A particle in a decomino with one partition

A B · ·
C D · ·
E F G H
I J · ·

A to J are unit squares. A wall of zero thickness stands between C and D. Bound the lowest eigenvalue λ of the continuum −∇² in the lettered region, with ψ = 0 on its walls. Then bound the probabilities of some well-occupied squares.

Bounds, including those on probabilities, are rounded outwards (lower ones down, upper ones up). Gaps and the probabilities' ranges come from the printed bounds.

Enlarging the region lowers λ, so the enclosing 4×4 box gives λ ≥ π²(1/16 + 1/16) ≥ 1.233. Rounding it into a disc of the same area 10 also lowers it (Faber–Krahn), so λ ≥ 2.4048²π/10 ≥ 1.816. Along a wall-to-wall chord of length ℓ, the kinetic energy is at least π²/ℓ² per unit probability. Summed over the axis-parallel chords through a point, 1/ℓ² is 1/16 + 1/16 = 1/8 in E and F; 1/16 + 1/4 = 5/16 in A, B, I and J; 1/16 + 1 = 17/16 in C, D, G and H. So λ ≥ π²/8 ≥ 1.233.

The inscribed 2×2 rectangle EFIJ gives λ ≤ π²/2 ≤ 4.935. A better trial state mixes the normalized ground states of four rectangles, each extended by zero: u₁ on EFIJ (2×2, level 4.935), u₂ on ACEI (1×4, level 10.49), u₃ on BDFJ (1×4, level 10.49) and u₄ on EFGH (4×1, level 10.49). Where they overlap, (∫uᵢuⱼ, ∫∇uᵢ·∇uⱼ) is (0.360, 1.12) for u₁u₂, u₁u₃ and u₁u₄; (0.139, 0.172) for u₂u₄; (0.335, 0.415) for u₃u₄. These are rounded to the safe side, and ψ = 20u₁ + 2u₂ + 3u₃ + 3u₄ has ∫ψ² ≥ 544.898 and ∫|∇ψ|² ≤ 2572.714, so λ ≤ 4.722.

Hersch's method gives each shared edge its own number p, and adds p∫ψ² over that edge to the energy on one side and −p∫ψ² on the other, which changes nothing in total. Each square then separates into intervals with these Robin coefficients at their ends (∞ at walls), and λ is at least the lowest square's level. The table gives each interval's two coefficients and its ground state, with rounded constants and coordinates measured within the square, and adds up the exact levels, each rounded down.

square | x ends: ground state | y ends: ground state | level ≥
A | (∞, −0.2): sin(1.43x) | (−0.3, ∞): sin(1.35(1−y)) | 2.05 + 1.82 = 3.87
B | (0.2, ∞): sin(1.69(1−x)) | (−0.7, ∞): sin(0.921(1−y)) | 2.85 + 0.84 = 3.69
C | (∞, ∞): sin(πx) | (−2.4, 0.3): cosh(2.43(1−y) + 0.12) | 9.86 − 5.91 = 3.95
D | (∞, ∞): sin(πx) | (−2.4, 0.7): cosh(2.42(1−y) + 0.30) | 9.86 − 5.87 = 3.99
E | (∞, −0.2): sin(1.43x) | (0.3, 2.4): sin(1.30(1−y) + 0.50) | 2.05 + 1.69 = 3.74
F | (0.2, 2.4): sin(1.25(1−x) + 0.48) | (0.7, 2.4): sin(1.47(1−y) + 0.55) | 1.56 + 2.15 = 3.71
G | (−2.4, 2.5): sinh(2.40(1−x) + 1.9) | (∞, ∞): sin(πy) | −5.76 + 9.86 = 4.10
H | (−2.5, ∞): sinh(2.46(1−x)) | (∞, ∞): sin(πy) | −6.08 + 9.86 = 3.78
I | (∞, −0.2): sin(1.43x) | (∞, −0.3): sin(1.35y) | 2.05 + 1.82 = 3.87
J | (0.2, ∞): sin(1.69(1−x)) | (∞, −0.7): sin(0.921y) | 2.85 + 0.84 = 3.69

Hence λ ≥ 3.69, set by B and J. Subdividing tightens this. Each row below uses the optimal p on its grid for the lower bound, and Rayleigh–Ritz with piecewise biquadratic functions for the upper one. Graded parts grow as 1:3:5:… from both ends.

parts per side | numbers p | functions | lower | upper | gap/upper | time
1 | 11 | 22 | 3.76 | 4.24 | 11% | 10 ms
2 equal | 62 | 124 | 3.81 | 4.16 | 8.4% | 20 ms
4 equal | 284 | 568 | 3.93 | 4.12 | 4.6% | 40 ms
8 equal | 1208 | 2416 | 4.003 | 4.098 | 2.3% | 0.1 s
8 graded | 1208 | 2416 | 4.045 | 4.085 | 0.98% | 0.1 s
16 graded | 4976 | 9952 | 4.069 | 4.082 | 0.32% | 0.6 s

The certificate's 3.69 closes 83% of the gap between Faber–Krahn's 1.816 and the upper bound 4.082.

Add a potential ±v where the ground state has probability P. As a trial state it gives λ(±v) ≤ λ ± vP, so with λ ≤ 4.082, Hersch's lower bounds on λ(+v) and λ(−v) confine P.

place | v | λ(+v) ≥ | λ(−v) ≥ | proved range of P | best trial state
F | 1 | 4.410 | 3.663 | 32.8% to 41.9% | 37.1%
E | 1 | 4.296 | 3.790 | 21.4% to 29.2% | 25.2%
J | 1 | 4.227 | 3.871 | 14.5% to 21.1% | 17.9%
I | 1 | 4.203 | 3.895 | 12.1% to 18.7% | 15.5%